A ladder of bounds on the lowest ¹Σg⁺, ³Σu⁺ and ¹Σu⁺ levels of Li₃⁷⁺ (line, R = 0.5 bohr)

Two electrons move in the continuum around fixed nuclei: Li(1), Li(2) and Li(3) lie on a line in that order, with spacing R, where R = 0.5. In atomic units Ĥ = h₁ + h₂ + 1/r₁₂, with h = −∇²/2 − 3/r_Li(1) − 3/r_Li(2) − 3/r_Li(3). Energies omit the nuclear repulsion, 2·9/0.5 + 9/1 = 45. The point group is D∞h, of whose rotations about the z axis only multiples of 45° are used to sort the states. In each of the sectors ¹Σg⁺ (totally symmetric), ³Σu⁺ (transforming like z) and ¹Σu⁺, the levels are E₀ ≤ E₁ ≤ …, with each multiplet counted once. Enclose E₀.

Bounds are rounded outwards (lower ones and ρ down, upper ones up). Percentage gaps come from the printed numbers.

The simplest bound unites the centres. With the hydrogen-like g_A = −∇²/2 − 9/r_A, h = (1/3)g_Li(1) + (1/3)g_Li(2) + (1/3)g_Li(3), so dropping the repulsion and filling each g's shells gives at least −81 for singlets (1s²) and −50.625 for triplets (1s 2s). The states of h below −1.95 are counted by the eigenvalues above 1 of its Birman–Schwinger kernel. Expanding that in 1950 Sturmians, with a bound on the rest, shows that eigenvalue number 31 is at most 0.959, so there are only 30: 6×σg + 4×σu + 4×πu + 2×πg + 2×δg + δu + φu. Gaussian orbitals |i⟩ approximate those, and 3×σg + πg + δg + 2×σu + 2×πu more allow for correlation. Bounds on their residuals prove h ≥ Σ eᵢ|i⟩⟨i| − 1.95(1 − P), where P projects on all 43. These are the main ones used below, with their radius about the centre of charge, their mean inverse distance from each kind of centre (which shows where they sit) and their e:

orbital | √⟨r²⟩ | ⟨1/r_Li(1)⟩ | ⟨1/r_Li(2)⟩ | e
1σg | 0.454 | 2.16 | 3.43 | −16.216
1σu | 0.657 | 2.45 | 1.86 | −11.477
2σg | 0.953 | 1.54 | 1.98 | −6.963
3σg | 1.1 | 1.24 | 1.10 | −5.404
2σu | 1.5 | 0.94 | 0.86 | −4.544
3σu | 2.0 | 0.64 | 0.62 | −2.668
4σu | 2.8 | 0.52 | 0.50 | −2.509

¹Σg⁺ has 9·10/2 (σg⊗σg) + 6·7/2 (σu⊗σu) + 6·7/2 (πu⊗πu) + 3·4/2 (πg⊗πg) + 3·4/2 (δg⊗δg) + 1·2/2 (δu⊗δu) + 1·2/2 (φu⊗φu) = 101 configurations. ³Σu⁺ has 9·6 (σg⊗σu) + 6·3 (πu⊗πg) + 3·1 (δg⊗δu) = 75 configurations. ¹Σu⁺ has 9·6 (σg⊗σu) + 6·3 (πu⊗πg) + 3·1 (δg⊗δu) = 75 configurations. Without repulsion a configuration has its bare energy, the sum of its e. A state with an electron outside P is only known to lie above −16.216 − 1.95 = −18.166, a ceiling on every bound from these orbitals. Bazley's projection restores part of the repulsion: by Cauchy–Schwarz, 1/r₁₂ is at least the operator that is (Q r₁₂ Q)⁻¹ on a set Q of configurations and 0 elsewhere, so that replacement lowers every level.

Alone in Q, a configuration is lifted by 1/⟨r₁₂⟩, which is less than its true ⟨1/r₁₂⟩, while the others stay at their bare energies. The lowest few are:

sector | configuration | bare | ⟨r₁₂⟩ | bare + 1/⟨r₁₂⟩ | ⟨1/r₁₂⟩
¹Σg⁺ | (1σg)² | −16.216 − 16.216 = −32.432 | 0.5816 | −30.71 | 2.27
¹Σg⁺ | 1σg 2σg | −16.216 − 6.963 = −23.179 | 0.9316 | −22.11 | 1.68
¹Σg⁺ | (1σu)² | −11.477 − 11.477 = −22.954 | 0.8301 | −21.75 | 1.76
¹Σg⁺ | 1σg 3σg | −16.216 − 5.404 = −21.620 | 1.134 | −20.74 | 1.14
³Σu⁺ | 1σg 1σu | −16.216 − 11.477 = −27.693 | 0.8684 | −26.54 | 1.33
³Σu⁺ | 1σg 2σu | −16.216 − 4.544 = −20.760 | 1.507 | −20.10 | 0.789
³Σu⁺ | 1σg 3σu | −16.216 − 2.668 = −18.884 | 1.896 | −18.36 | 0.615
³Σu⁺ | 1σg 4σu | −16.216 − 2.509 = −18.725 | 2.664 | −18.35 | 0.471
¹Σu⁺ | 1σg 1σu | −16.216 − 11.477 = −27.693 | 0.5935 | −26.01 | 2.22
¹Σu⁺ | 1σg 2σu | −16.216 − 4.544 = −20.760 | 1.498 | −20.09 | 0.885
¹Σu⁺ | 1σg 3σu | −16.216 − 2.668 = −18.884 | 1.895 | −18.36 | 0.622
¹Σu⁺ | 1σg 4σu | −16.216 − 2.509 = −18.725 | 2.661 | −18.35 | 0.504

With Q made of all configurations of the lowest orbitals (24 s in all), each sector's first two levels are bounded as follows:

orbitals | size of Q in ¹Σg⁺ | E₀ ≥ | E₁ ≥ | size of Q in ³Σu⁺ | E₀ ≥ | E₁ ≥ | size of Q in ¹Σu⁺ | E₀ ≥ | E₁ ≥
1 | 1 | −30.713 | −23.179 | 0 | −27.693 | −20.760 | 0 | −27.693 | −20.760
2 | 2 | −30.653 | −23.179 | 1 | −26.542 | −20.760 | 1 | −26.009 | −20.760
4 | 3 | −30.636 | −23.179 | 1 | −26.542 | −20.760 | 1 | −26.009 | −20.760
5 | 5 | −30.566 | −22.085 | 2 | −26.488 | −20.760 | 2 | −25.999 | −20.760
8 | 9 | −30.561 | −22.083 | 4 | −26.484 | −20.760 | 4 | −25.961 | −20.760
13 | 14 | −30.547 | −22.064 | 8 | −26.470 | −20.083 | 8 | −25.918 | −20.058
18 | 29 | −30.531 | −22.026 | 18 | −26.463 | −20.075 | 18 | −25.908 | −20.051
30 | 49 | −30.520 | −22.009 | 34 | −26.456 | −20.053 | 34 | −25.892 | −20.025
36 | 67 | −30.493 | −21.979 | 50 | −26.429 | −20.015 | 50 | −25.772 | −19.963
43 | 101 | −30.381 | −21.862 | 75 | −26.405 | −20.008 | 75 | −25.705 | −19.951

For a normalized ψ of K symmetrized correlated Gaussians, λ = ⟨Ĥ⟩ is an upper bound and r = (Ĥ − λ)ψ is the residual. If λ < ρ ≤ E₁, then (Ĥ − E₀)(Ĥ − ρ) ≥ 0, which gives Temple's E₀ ≥ λ − ‖r‖²/(ρ − λ). Even with half its kinetic energy, h is certified to stay above −22. So with T the electrons' kinetic energy and any s > 0, Ĥ + c ≥ (T + s)/2 for c = 44 + s/2. Dividing the product by Ĥ + c discounts the residual's short wavelengths, and gives the weighted bound E₀ ≥ λ − μ(ρ + c)/(ρ − λ) for a certified μ ≥ 2⟨r|(T + s)⁻¹|r⟩. Both norms are rounded up far enough to cover the rounding of λ.

¹Σg⁺ has ρ = −21.862, s = 10 and c = 49:

K | λ | ‖r‖² | μ | Temple's bound | weighted bound | seconds
4 | −30.106 | 58.9 | 0.319 | −37.26 | −31.157 | 0.07
8 | −30.219 | 39.1 | 0.0993 | −34.90 | −30.542 | 0.2
16 | −30.2536 | 20.0 | 0.0223 | −32.64 | −30.3258 | 0.3
32 | −30.26173 | 9.69 | 0.00267 | −31.42 | −30.27036 | 1
64 | −30.262642 | 3.20 | 0.000227 | −30.644 | −30.263376 | 2.6
128 | −30.2627192 | 1.17 | 1.61×10⁻⁵ | −30.402 | −30.2627713 | 11
256 | −30.26272404 | 0.597 | 2.05×10⁻⁶ | −30.3338 | −30.26273067 | 45

In the last row ρ − λ = 8.40072404, so the weighted bound subtracts 2.05×10⁻⁶·27.138/8.40072404 ≤ 0.00000663.

³Σu⁺ has ρ = −20.008, s = 10 and c = 49:

K | λ | ‖r‖² | μ | Temple's bound | weighted bound | seconds
4 | −26.221 | 58.5 | 0.338 | −35.64 | −27.799 | 0.1
8 | −26.342 | 39.5 | 0.100 | −32.58 | −26.800 | 0.3
16 | −26.3799 | 20.5 | 0.0200 | −29.60 | −26.4709 | 0.6
32 | −26.3871 | 8.33 | 0.00241 | −27.70 | −26.3981 | 1.5
64 | −26.388060 | 2.81 | 0.000159 | −26.829 | −26.388783 | 4.3
128 | −26.3881137 | 1.14 | 1.28×10⁻⁵ | −26.567 | −26.3881719 | 13
256 | −26.38811758 | 0.526 | 1.89×10⁻⁶ | −26.4706 | −26.38812617 | 46

In the last row ρ − λ = 6.38011758, so the weighted bound subtracts 1.89×10⁻⁶·28.992/6.38011758 ≤ 0.00000859.

¹Σu⁺ has ρ = −19.951, s = 10 and c = 49:

K | λ | ‖r‖² | μ | Temple's bound | weighted bound | seconds
4 | −25.376 | 60.1 | 0.393 | −36.5 | −27.481 | 0.1
8 | −25.518 | 36.7 | 0.123 | −32.12 | −26.160 | 0.3
16 | −25.564 | 22.7 | 0.0272 | −29.61 | −25.705 | 0.6
32 | −25.5742 | 8.86 | 0.00368 | −27.15 | −25.5933 | 1.5
64 | −25.57550 | 3.45 | 0.000338 | −26.189 | −25.57725 | 3.6
128 | −25.575626 | 1.36 | 2.47×10⁻⁵ | −25.818 | −25.575754 | 11
256 | −25.5756341 | 0.573 | 2.86×10⁻⁶ | −25.678 | −25.5756489 | 40

In the last row ρ − λ = 5.6246341, so the weighted bound subtracts 2.86×10⁻⁶·29.049/5.6246341 ≤ 0.0000148.

Here are the lower bounds together. In brackets is each one's gap to the best upper bound, relative to the ionization energy (the ion's ground energy, from a separate trial function, less this level's upper bound: −16.214 + 30.262 = 14.048 for ¹Σg⁺, −16.214 + 26.388 = 10.174 for ³Σu⁺, −16.214 + 25.575 = 9.361 for ¹Σu⁺).

method | ¹Σg⁺ | ³Σu⁺ | ¹Σu⁺
united centres | −81 (361%) | −50.625 (238%) | −81 (592%)
bare | −32.432 (15%) | −27.693 (13%) | −27.693 (23%)
Bazley, one configuration | −30.713 (3.2%) | −26.542 (1.5%) | −26.009 (4.6%)
Bazley, 43 orbitals | −30.381 (0.84%) | −26.405 (0.17%) | −25.705 (1.4%)
Temple | −30.3338 (0.51%) | −26.4706 (0.81%) | −25.678 (1.1%)
weighted | −30.26273067 (0.000047%) | −26.38812617 (0.000084%) | −25.5756489 (0.00016%)
E₀ ∈ | [−30.26273067, −30.26272404] | [−26.38812617, −26.38811758] | [−25.5756489, −25.5756341]

³Σu⁺ − ¹Σg⁺ is in [3.87459787, 3.87461309], and the first row whose bound on ³Σu⁺ proves that order is "bare". ¹Σu⁺ − ¹Σg⁺ is in [4.68707514, 4.68709657], and the first row whose bound on ¹Σu⁺ proves that order is "bare". Adding 45 for the centres puts ¹Σg⁺ above 14.737, at least 23.737 above separated ground-state Li²⁺ + Li²⁺ + Li³⁺ (−9/2 − 9/2 = −9). Adding 45 for the centres puts ³Σu⁺ above 18.611, at least 27.611 above separated ground-state Li²⁺ + Li²⁺ + Li³⁺. The lowest triplet is ³Σu⁺, as the same methods give ³Πu ≥ −22.412, ³Σg⁺ ≥ −22.031, ³Πg ≥ −19.902 and at least −19.453 in every other sector. The last trial functions have these means, which are not bounds (Σ runs over the electrons, and equivalent centres are averaged):

state | kinetic energy | r₁₂ | 1/r₁₂ | Σ1/r_Li(1) | Σ1/r_Li(2)
¹Σg⁺ | 13.057 | 0.631 | 2.061 | 4.306 | 6.515
³Σu⁺ | 15.270 | 0.897 | 1.278 | 4.587 | 5.139
¹Σu⁺ | 14.757 | 0.648 | 2.010 | 4.440 | 5.235